Choosing N-representability conditions beyond P, Q and G: the valence electrons of hydrogen selenide with its Se–H2 and Se–H3 bonds stretched to 1.65 Å

Hydrogen selenide (H₂Se, SMILES [SeH2]), with its Se–H2 and Se–H3 bonds stretched from 1.44 to 1.65 Å. We keep 8 electrons in 6 atom-centred combinations of RHF/def2-SVP orbitals, and freeze the other 28. They are 1 = s(Se), 2 = sp(Se→H2), 3 = s(H2), 4 = sp(Se→H3), 5 = s(H3), 6 = p(Se).

H = Σ h_pq E_pq + ½ Σ (pq|rs)(E_pq E_rs − δ_qr E_ps), where E_pq = a_p†a_q + b_p†b_q, and a and b annihilate up and down electrons. Our bounds are for this finite model, defined by these rounded integrals, with h_pq = h_qp, (pq|rs) = (qp|rs) = (rs|pq) and all others zero. Repulsion integrals under 3 were replaced by their mean field. All energies are in millihartree.
h11 = −3247, h22 = −3041, h33 = −2460, h44 = −3041, h55 = −2460, h66 = −2855, h12 = −214, h13 = −73, h14 = −214, h15 = −73, h23 = −238, h24 = −109, h25 = −31, h34 = −31, h35 = 1, h45 = −238
(11|11) = 519, (11|22) = 420, (11|33) = 255, (11|44) = 420, (11|55) = 255, (11|66) = 418, (22|22) = 499, (22|33) = 364, (22|44) = 422, (22|55) = 279, (22|66) = 399, (33|33) = 746, (33|44) = 279, (33|55) = 215, (33|66) = 273, (44|44) = 499, (44|55) = 364, (44|66) = 399, (55|55) = 746, (55|66) = 273, (66|66) = 422
(12|12) = 64, (13|13) = 5, (14|14) = 64, (15|15) = 5, (16|16) = 81, (23|23) = 13, (24|24) = 40, (26|26) = 34, (45|45) = 13, (46|46) = 34
(11|12) = −15, (11|13) = 13, (11|14) = −15, (11|15) = 13, (11|23) = −13, (11|24) = −18, (11|45) = −13, (22|12) = 52, (22|14) = 11, (22|15) = 4, (22|23) = 16, (22|24) = 20, (22|35) = −3, (22|45) = −3, (33|12) = 55, (33|13) = −29, (33|14) = −3, (33|23) = 20, (33|24) = 21, (33|35) = −4, (44|12) = 11, (44|13) = 4, (44|14) = 52, (44|23) = −3, (44|24) = 20, (44|35) = −3, (44|45) = 16, (55|12) = −3, (55|14) = 55, (55|15) = −29, (55|24) = 21, (55|35) = −4, (55|45) = 20, (66|12) = 19, (66|13) = 3, (66|14) = 19, (66|15) = 3, (66|24) = 8
(12|13) = −12, (12|14) = −19, (12|23) = 15, (12|24) = 11, (12|34) = −3, (12|45) = −3, (13|24) = −4, (14|15) = −12, (14|23) = −3, (14|24) = 11, (14|25) = −3, (14|45) = 15, (15|24) = −4, (16|26) = 20, (16|46) = 20, (23|24) = 6, (24|45) = 6, (26|46) = 7

How cheaply can we bound the energy E of the lowest singlet to within 0.05? The variational 2-RDM (two-electron reduced density matrix) lower bound, or bootstrap, is a semidefinite program. Its unknowns are the one- and two-body moments (expectation values), and it minimizes ⟨H⟩ under conditions that the true state meets. The moments that it finds, the minimizer, need not be those of any state. They can be taken real, and averaged over spin rotations and the changes of orbitals' signs that leave H unchanged. We start with the sum rules ⟨N⟩ = 8, ⟨E_pq N⟩ = 8⟨E_pq⟩ and ⟨S²⟩ = 0, and with ⟨O†O⟩ ≥ 0 for every O that removes two electrons (the P condition), adds two (Q) or moves one (G). At each step we try further conditions, going on to larger ones, up to a limit, if none gains much. We shortlist them by their results, and from that list keep the cheapest that meets the target, or else the cheapest that gains at least half as much as the best.

For orbital 1, say, α1 = a1†a1, β1 = b1†b1, α1′ = 1 − α1, n1 = E11, m1 = 2 − n1, q1 = n1 − 1, S1 is its spin, and z1 and s1 project on zero and single occupation. A configuration lists the number of electrons in each orbital. The upper bound comes from a trial state, here the lowest singlet eigenvector, at −14379.600. Its main configurations, with their weights rounded down, are 211112 40.4%, 211202 12.6%, 220112 12.6%, 202112 10.1%, 211022 10.1%, 220202 3.6%. Numbers are computed in floating point unless they are called proved. Proved bounds are rounded outwards. Unproved energies and gains can be off by 1 in their last digit, as we round them so that they add up. Working uses the printed numbers, an expectation value given without working uses the unrounded moments, and a 0 may be a small number rounded.

Step 1. P, Q and G give −14381.080, which leaves a gap of 1.480. We show a few of the moments, rounded, in units of 10⁻⁴. We mostly pick ones that differ a lot from the trial state's, or that a test below depends on.
moment | meaning | trial state | minimizer
q2q5 | excess electrons in sp(Se→H2) times excess electrons in s(H3) | 113 | 186
S2·S4 | spin correlation of sp(Se→H2) and sp(Se→H3) | 138 | 255
S2·S5 | spin correlation of sp(Se→H2) and s(H3) | −151 | −269
S3·S4 | spin correlation of s(H2) and sp(Se→H3) | −151 | −269
S3·S5 | spin correlation of s(H2) and s(H3) | 133 | 246
E21² | a pair from s(Se) to sp(Se→H2) | −245 | −288
E41² | a pair from s(Se) to sp(Se→H3) | −245 | −288
Against the trial state, the minimizer changes the terms of H that move no electrons by −1.91. Among the others, it saves most on moving a pair from s(Se) to sp(Se→H2) (−0.28), then a pair from s(Se) to sp(Se→H3) (−0.28), then two electrons from s(Se) to sp(Se→H2) and s(H2) (−0.16).

Erdahl's T1 condition is ⟨O†O + OO†⟩ ≥ 0 for any sum O of products of three annihilators. The three-body terms cancel. T2 is like T1, but for products of a creator followed by two annihilators. T2′ extends T2 by letting each of its two squares add its own single annihilators, on any of the same orbitals, to O. Braces limit O to some orbitals. Three sets in braces give the orbitals for each of O's three factors. Doublet or quartet limits O to that spin. We can ask that a few orbitals have a positive reduced density matrix, with only the electron numbers and spins that the other orbitals can complete. Its higher moments are new unknowns, shared with any other condition on those orbitals.
A condition's cost is its number of Lagrange multipliers: one for an equation or inequality, and r(r + 1)/2 for each spin block with r rows, which makes 2034 for P, Q and G. Its least eigenvalue is that of its matrix at the current minimizer, in the moments' units, with a row for each distinct product of operators. Its gain is the rise in the bound when we add it and solve again. A density matrix has a row for each allowed state. Higher moments are chosen to make the least eigenvalue as large as possible, even where kept conditions share them.
To search for good orbitals for a type of condition, we estimate the gains of many choices, solve with up to three of the most promising, and list the best. Other candidates may just take the orbitals of a numbered test. In all we solve with 12 conditions, and list 5.
condition | cost | least eigenvalue | gain
T1 on {1,2,3} | 37 | −1.0 | 0.002
T2′ on {2,6} | 81 | −0.02 | 0.000
density matrices of {2,3,5} and {3,4,5} | 182 | −1.3 | 0.636
quartet T2 on {2,3,4,5} | 300 | −20 | 0.418
quartet T2 on {1,2,4,5}†{2,4,5}{3,4,5} | 300 | −21 | 0.495
We keep the density matrices of {2,3,5} and {3,4,5}, and the gap falls to 0.844.

Step 2. The unit is now 10⁻⁵.
moment | meaning | trial state | minimizer
z6 | p(Se) empty | 46 | 66
S2·S5 | spin correlation of sp(Se→H2) and s(H3) | −1512 | −1690
S3·S4 | spin correlation of s(H2) and sp(Se→H3) | −1512 | −1690
S3·S6 | spin correlation of s(H2) and p(Se) | 0 | −12
E21² | a pair from s(Se) to sp(Se→H2) | −2447 | −2768

To find the numbered tests, we scan thousands of simple inequalities at the minimizer, and pick a few that it breaks, favouring short ones with a large estimated gain.

(1) The spin of p(Se) can't pair fully with s(H2) and s(H3) at once. They have spin j ≤ 1, and its product with a spin ½ is at least −(j + 1)/2. So S6·(S3 + S5) ≥ −s6.
⟨s6 + S3·S6 + S5·S6⟩ = 11 + (−12) + (−12) = −13, which is impossible. The trial state gives 0.

(2) This tests the amplitude for moving an electron from s(H2) to s(H3) with the T2 operators u = b6†a3a6 and v = b6†a5a6, writing (u,v) for ⟨u†v + vu†⟩.
(u,u) = ⟨α3α6β6′ + α3′α6′β6⟩ = ⟨α6′ − α3α6′ + α3β6′ − α6′β6′⟩ = 71 − 52 + 44 − 66 = −3, which is already impossible
(v,v) = ⟨α5α6β6′ + α5′α6′β6⟩ = ⟨α6′ − α5α6′ + α5β6′ − α6′β6′⟩ = 71 − 52 + 44 − 66 = −3, which is already impossible
(u,v) = ⟨−a5†a3α6′ + a5†a3β6′⟩ = −4 + 16 = 12
For O = u − v, (O,O) = −3 + (−3) − 2(12) = −30, which is impossible. The trial state gives 0.

We solve with 23 conditions, and list 12.
condition | cost | least eigenvalue | gain
(2) with any coefficients | 3 | −15 | 0.013
T1 on {1,2,3} | 37 | 24 | 0.000
quartet T2 on {3,5,6} | 45 | −15 | 0.013
quartet T2 on {2,3}†{2,4,5}{3,4,5} | 78 | −17 | 0.006
density matrix of {3,5,6} | 91 | −1.7 | 0.019
density matrices of {2,3,6} and {3,5,6} | 182 | −1.7 | 0.019
T2 on {1,2,3}†{4}{1,3,5} | 216 | −4.7 | 0.001
T1 on {1,3,4,5} | 220 | −16 | 0.007
density matrices of {2,3,6}, {3,5,6} and {4,5,6} | 273 | −1.7 | 0.019
quartet T2 on {1,2,4,5}†{2,4,5}{3,4,5} | 300 | −83 | 0.086
T2′ on {1,2,5}†{3,4}{3,5} | 541 | −36 | 0.161
T2′ on {3,5,6} | 606 | −15 | 0.013
We keep quartet T2 on {1,2,4,5}†{2,4,5}{3,4,5}, and the gap falls to 0.758.

Step 3.
moment | meaning | trial state | minimizer
z6 | p(Se) empty | 46 | 65
S2·S5 | spin correlation of sp(Se→H2) and s(H3) | −1512 | −1621
S3·S4 | spin correlation of s(H2) and sp(Se→H3) | −1512 | −1622
S5·S6 | spin correlation of s(H3) and p(Se) | 0 | −12
E41² | a pair from s(Se) to sp(Se→H3) | −2447 | −2771

(3) X = α5 + β6′ − α6′ takes integer values, so X(X − 1) ≥ 0.
⟨½X(X − 1)⟩ = ⟨α6′ − α5α6′ + α5β6′ − α6′β6′⟩ = 69 − 48 + 39 − 65 = −5, which is impossible. The trial state gives 0.

(4) W = 3 S5·S6 + 2 S3·S6 vanishes unless p(Se) has an unpaired electron. If only orbital 5 has one too, W ≥ −9/4, and if only 3 has, W ≥ −3/2. If both have, W is 5/4 in the quartet and −5/4 ± ½√7 in the doublets. So, rounding down, W ≥ −(21/8) s6.
⟨(21/8) s6 + 3 S5·S6 + 2 S3·S6⟩ = (21/8)(7) + 3(−12) + 2(−5) ≈ −27.6, which is impossible. The trial state gives 0.

We solve with 16 conditions, and list 9.
condition | cost | least eigenvalue | gain
(3) alone | 1 | – | 0.002
(3) for every choice of orbitals | 30 | – | 0.004
density matrix of {3,5,6} | 91 | −1.4 | 0.014
(4) for every choice of orbitals | 120 | – | 0.009
T1 on {1,2,3,5} | 220 | −16 | 0.008
density matrices of {2,4,6}, {2,5,6} and {3,5,6} | 273 | −1.4 | 0.017
quartet T2 on {1,2,3,4} | 300 | −34 | 0.080
quartet T2 on {1,2,4}†{1,3,4,5}{2,3,4,5} | 465 | −50 | 0.274
T2 on {1,4,5}†{1,2}{2,3,5} | 681 | −23 | 0.020
We keep quartet T2 on {1,2,4}†{1,3,4,5}{2,3,4,5}, and the gap falls to 0.484.

Step 4.
moment | meaning | trial state | minimizer
z6 | p(Se) empty | 46 | 59
q2q5 | excess electrons in sp(Se→H2) times excess electrons in s(H3) | 1135 | 1339
q3q4 | excess electrons in s(H2) times excess electrons in sp(Se→H3) | 1135 | 1347
S2·S6 | spin correlation of sp(Se→H2) and p(Se) | 0 | 6
E21 | an electron from s(Se) to sp(Se→H2) | 1893 | 1967
Against the trial state, the minimizer changes the terms of H that move no electrons by −0.20. Among the others, it saves most on moving an electron from s(Se) to sp(Se→H2) (−0.22), then an electron from s(Se) to sp(Se→H3) (−0.22), then a pair from s(Se) to sp(Se→H3) (−0.11).

(5) This tests the amplitude for moving an electron from sp(Se→H2) to sp(Se→H3) with the T2′ operators u = b6†b2a6, v = b6†b4a6, w = α6′a2 and x = β6′a2.
(u,u) = ⟨β2α6β6′ + β2′α6′β6⟩ = ⟨α6′ − β2α6′ + β2β6′ − α6′β6′⟩ = 62 − 48 + 44 − 59 = −1, which is already impossible
(v,v) = ⟨β4α6β6′ + β4′α6′β6⟩ = ⟨α6′ − β4α6′ + β4β6′ − α6′β6′⟩ = 62 − 53 + 52 − 59 = 2
(w,w) = ⟨α2α6′ + α2′α6′⟩ = ⟨α6′⟩ = 62
(x,x) = ⟨α2β6′ + α2′β6′⟩ = ⟨β6′⟩ = 62
(u,v) = ⟨−b4†b2α6′ + b4†b2β6′⟩ = −(−2) + 4 = 6
(u,w) = ⟨a2†b6†b2a6⟩ = −4
(u,x) = ⟨−a2†b6†b2a6⟩ = 4
(v,w) = ⟨a6†b4†b6a2⟩ = 6
(v,x) = ⟨−a6†b4†b6a2⟩ = −6
(w,x) = ⟨α6′β6′⟩ = 59
For O = u − v + w − x, (O,O) = −1 + 2 + 62 + 62 − 2(6) + 2(−4) − 2(4) − 2(6) + 2(−6) − 2(59) = −45, which is impossible. The trial state gives 0.

We solve with 19 conditions, and list 7.
condition | cost | least eigenvalue | gain
quartet T2 on {1,4,6} | 45 | −3.2 | 0.000
density matrix of {2,4,6} | 91 | −1.8 | 0.005
quartet T2 on {2,3,4}†{2,4,5}{3,4,5} | 171 | −20 | 0.005
T1 on {1,2,3,4} | 220 | −24 | 0.005
T2′ on {2,4,6} | 606 | −15 | 0.005
T1 on {1,2,3,4,5} | 875 | −59 | 0.156
T2′ on {1,3,4,5}†{2,5}{2,3,5} | 981 | −34 | 0.134
We keep T1 on {1,2,3,4,5}, and the gap falls to 0.328.

Step 5.
moment | meaning | trial state | minimizer
m6 | holes in p(Se) | 93 | 138
z6 | p(Se) empty | 46 | 66
q4m6 | excess electrons in sp(Se→H3) times holes in p(Se) | 50 | 100
E21 | an electron from s(Se) to sp(Se→H2) | 1893 | 1948
E56E64 | electrons from p(Se) to s(H3) and from sp(Se→H3) to p(Se) | 22 | −21

(6) This tests the amplitude for moving an electron from s(H2) to s(H3) with the T2 operators u = b6†a3a6, v = b6†a4a6 and w = b6†a5a6.
(u,u) = ⟨α3α6β6′ + α3′α6′β6⟩ = ⟨α6′ − α3α6′ + α3β6′ − α6′β6′⟩ = 69 − 53 + 50 − 66 = 0
(v,v) = ⟨α4α6β6′ + α4′α6′β6⟩ = ⟨α6′ − α4α6′ + α4β6′ − α6′β6′⟩ = 69 − 58 + 61 − 66 = 6
(w,w) = ⟨α5α6β6′ + α5′α6′β6⟩ = ⟨α6′ − α5α6′ + α5β6′ − α6′β6′⟩ = 69 − 49 + 44 − 66 = −2, which is already impossible
(u,v) = ⟨−a4†a3α6′ + a4†a3β6′⟩ = −1 + (−4) = −5
(u,w) = ⟨−a5†a3α6′ + a5†a3β6′⟩ = −2 + 8 = 6
(v,w) = ⟨−a5†a4α6′ + a5†a4β6′⟩ = −(−8) + (−5) = 3
For O = u + v − w, (O,O) = 0 + 6 + (−2) + 2(−5) − 2(6) − 2(3) = −24, which is impossible. The trial state gives 0.

We solve with 10 conditions, and list 6.
condition | cost | least eigenvalue | gain
T2 on {6}†{6}{1,2,3,4,5} | 70 | −11 | 0.010
density matrices of {1,2,6}, {1,4,6} and {3,5,6} | 273 | −1.0 | 0.010
density matrix of {3,4,5,6} | 507 | −2.6 | 0.024
T1 on {1,2,4,5,6} | 875 | −17 | 0.011
T2′ on {1,3,4,5}†{2,5}{2,3,5} | 981 | −17 | 0.065
quartet T2 on {1,2,3,4,5} | 1275 | −33 | 0.178
We keep quartet T2 on {1,2,3,4,5}, and the gap falls to 0.150.

Step 6.
moment | meaning | trial state | minimizer
S2·S4 | spin correlation of sp(Se→H2) and sp(Se→H3) | 1379 | 1434
S2·S5 | spin correlation of sp(Se→H2) and s(H3) | −1512 | −1570
S3·S4 | spin correlation of s(H2) and sp(Se→H3) | −1512 | −1570
E26² | a pair from p(Se) to sp(Se→H2) | −1163 | −1275
E46² | a pair from p(Se) to sp(Se→H3) | −1163 | −1275

We solve with 14 conditions, and list 8.
condition | cost | least eigenvalue | gain
T2′ on {1,2,3} | 606 | 13 | 0.000
T1 on {1,2,4,5,6} | 875 | −17 | 0.022
T2′ on {1,3,4,5}†{2,5}{2,3,5} | 981 | −1.4 | 0.001
density matrices of {2,3,5,6} and {3,4,5,6} | 1014 | −2.0 | 0.040
quartet T2 on {1,2,3,4,6} | 1275 | −3.1 | 0.000
quartet T2 on {1,2,3,4,5,6}†{2,4,5,6}{3,4,5,6} | 1830 | −14 | 0.008
all of T1 | 2695 | −26 | 0.073
quartet T2 | 4095 | −27 | 0.025
The last addition has raised the gain of T1 on {1,2,4,5,6} from 0.011 to 0.022. We keep the density matrices of {2,3,5,6} and {3,4,5,6}, and the gap falls to 0.110.

Step 7.
moment | meaning | trial state | minimizer
S2·S4 | spin correlation of sp(Se→H2) and sp(Se→H3) | 1379 | 1415
S2·S5 | spin correlation of sp(Se→H2) and s(H3) | −1512 | −1550
S3·S4 | spin correlation of s(H2) and sp(Se→H3) | −1512 | −1550
E26² | a pair from p(Se) to sp(Se→H2) | −1163 | −1230
E46² | a pair from p(Se) to sp(Se→H3) | −1163 | −1230
Against the trial state, the minimizer changes the terms of H that move no electrons by −0.196. Among the others, it saves most on moving a pair from p(Se) to sp(Se→H2) (−0.023), then a pair from p(Se) to sp(Se→H3) (−0.023), then an electron from s(Se) to s(H2) (−0.019).

We solve with 6 conditions, and list 4.
condition | cost | least eigenvalue | gain
T1 on {1,2,4,5,6} | 875 | −8.2 | 0.016
all of T1 | 2695 | −11 | 0.043
quartet T2 | 4095 | −3.8 | 0.003
T2′ on {1,2,3,4,5} | 10455 | −19 | 0.057
The last addition has cut the gain of quartet T2 from 0.025 to 0.003. We keep all of T1, and the gap falls to 0.067.

Step 8.
moment | meaning | trial state | minimizer
S2·S4 | spin correlation of sp(Se→H2) and sp(Se→H3) | 1379 | 1407
S2·S5 | spin correlation of sp(Se→H2) and s(H3) | −1512 | −1543
S3·S4 | spin correlation of s(H2) and sp(Se→H3) | −1512 | −1543
E31 | an electron from s(Se) to s(H2) | −552 | −544
E51 | an electron from s(Se) to s(H3) | −552 | −544

condition | cost | least eigenvalue | gain
density matrices of {1,2,3}, {1,2,4}, {1,2,5} and {1,2,6} | 364 | −0.01 | 0.002
quartet T2 | 4095 | −1.1 | 0.001
T2′ on {1,2,3,4,5} | 10455 | −23 | 0.051
We keep T2′ on {1,2,3,4,5}, and the gap falls to 0.016.

These eight additions cost 17261, and meet the target. Leaving out each addition in turn would lose 0.000, 0.000, 0.000, 0.000, 0.000, 0.004, 0.037 and 0.051. So quartet T2 on {1,2,3,4,5}, the costliest that the target can spare, could now be dropped, which would save 1275 and leave a gap of 0.016. For comparison, P, Q and G would leave 0.549 with all of T1 at a cost of 2695, or 0.004 with all of T2′ at a cost of 30201.

For the conditions that we kept, the Lagrange multipliers write H as a constant plus terms with nonnegative expectation values (a sum-of-squares certificate, too long to print). Rounding them and the trial state, checking in exact arithmetic and rounding the result outwards proves −14379.616 ≤ E ≤ −14379.599.
Evaluating the certificate in the trial state shows where the remaining gap is, rounded so as to add up: 0.002 in Q, 0.003 in G, 0.001 in quartet T2 on {1,2,3,4,5}, 0.001 in the density matrices of {2,3,5,6} and {3,4,5,6}, 0.003 in all of T1 and 0.006 in T2′ on {1,2,3,4,5}. The other conditions have under 0.001 each.